Anisotropic three-photon Rabi model with a Stark term and a Kerr term: fifth level of a sector

A doublet (σz = ±1, σ₊ = σ₋† = |↑⟩⟨↓|) couples to an untruncated oscillator a. In units of a's quantum,
H = a†a + σz − 0.5σz a†a + 0.5a†²a² + 0.15(a³σ₊ + a†³σ₋) + 0.05(a†³σ₊ + a³σ₋).
Enclose the fifth-lowest eigenvalue E among the states that H connects to |0,↑⟩ (no quanta).

Bounds are rounded outwards (lower ones down, upper ones up). Gaps and percentage errors come from the printed numbers.

a³σ₋ annihilates |0,↑⟩, and a†³σ₋ and a†³σ₊ alternately generate |0,↑⟩, |3,↓⟩, |6,↑⟩, |9,↓⟩, |12,↑⟩, …. In this chain d(n) = ⟨n|H|n⟩ and β(n) = ⟨n−1|H|n⟩², counting sites from 0.
|6j,↑⟩: d(2j) = 6j + 1 − 0.5(6j) + 0.5(6j)(6j−1) = 18j² + 1, β(2j) = 0.0025(6j)(6j−1)(6j−2).
|6j+3,↓⟩: d(2j+1) = (6j+3) − 1 + 0.5(6j+3) + 0.5(6j+3)(6j+2) = 18j² + 24j + 6.5, β(2j+1) = 0.0225(6j+3)(6j+2)(6j+1).
Thus d = 1, 6.5, 19, 48.5, 73, 126.5, 163, 240.5, … and β = 0, 0.135, 0.3, 11.34, 3.3, 61.425, 12.24, 179.55, ….

For any weight q > 0, a link can lower the energy by at most qψ(n)² + (β/q)ψ(n−1)², by a completed square. So H ≥ diag R, with R(n) = d(n) − q(n) − β(n+1)/q(n+1) and q(0) = 0. For the tail, q(2j) = 0.25(6j)(6j−1) and q(2j+1) = 0.25(6j+3)(6j+2) give
R(2j) = 18j² + 1 − 0.25(6j)(6j−1) − 0.09(6j+1) = 9j² + 0.96j + 0.91,
R(2j+1) = 18j² + 24j + 6.5 − 0.25(6j+3)(6j+2) − 0.01(6j+4) = 9j² + 16.44j + 4.96.
Beyond site 7, R(n) ≥ R(8) = 148.75 ≥ x = 72.01, so there the pivots of H − x, eliminated inwards by p(n) = d(n) − x − β(n+1)/p(n+1), are at least q(n). From q(8) = 138, rounding down:
p(7): 168.49 − 30.36/138 → 168.27
p(6): 90.99 − 179.55/168.27 → 89.922
p(5): 54.49 − 12.24/89.922 → 54.353
p(4): 0.99 − 61.425/54.353 → −0.141
p(3): −23.51 + 3.3/0.141 → −0.106
p(2): −53.01 + 11.34/0.106 → 53.971
p(1): −65.51 − 0.3/53.971 → −65.516
p(0): −71.01 + 0.135/65.516 → −71.008
With four negative pivots, Sylvester's law of inertia allows at most four levels below x, so E ≥ 72.01.

Cutting the chain after site 7 can only raise each level (Ritz). At x = 72.012, rounding up:
p(7): 168.488 → 168.488
p(6): 90.988 − 179.55/168.488 → 89.923
p(5): 54.488 − 12.24/89.923 → 54.352
p(4): 0.988 − 61.425/54.352 → −0.142
p(3): −23.512 + 3.3/0.142 → −0.272
p(2): −53.012 + 11.34/0.272 → −11.32
p(1): −65.512 + 0.3/11.32 → −65.485
p(0): −71.012 + 0.135/65.485 → −71.009
Five are negative, so E < 72.012.

Likewise, with more digits and enough sites to converge, for levels 1 to 6:
level | uncoupled | lower | upper
1 | 1 | 0.9754 | 0.9755
2 | 6.5 | 6.5000 | 6.5001
3 | 19 | 18.6441 | 18.6442
4 | 48.5 | 48.7407 | 48.7408
5 | 73 | 72.0115 | 72.0116
6 | 126.5 | 127.2740 | 127.2741
Levels 1 and 2 stay at least 5.52 apart.

Levels 4 to 6 have the mean spacing D ≈ 39.3. Each row is a separate certificate, whose pivots keep more digits than the worked ones.
last site kept | lower (pivots) | upper (chain cut there) | gap/D | time
4 | 71.97 | 73.14 | 0.030 | 5 ms
5 | 72.0110 | 72.0143 | 8.4e-5 | 5 ms
6 | 72.011500 | 72.011553 | 1.3e-6 | 5 ms
7 | 72.011519885 | 72.011519928 | 1.1e-9 | 5 ms

The uncertified eigenvector's largest weights are 97.4% on |12,↑⟩ and 2.0% on |15,↓⟩, with ⟨a†a⟩ ≈ 12.0 and ⟨σz⟩ ≈ 0.948. Second-order perturbation theory about site 4 gives 73 + 3.3/24.5 − 61.425/53.5 ≈ 71.98656, which is too low by 0.064% of D.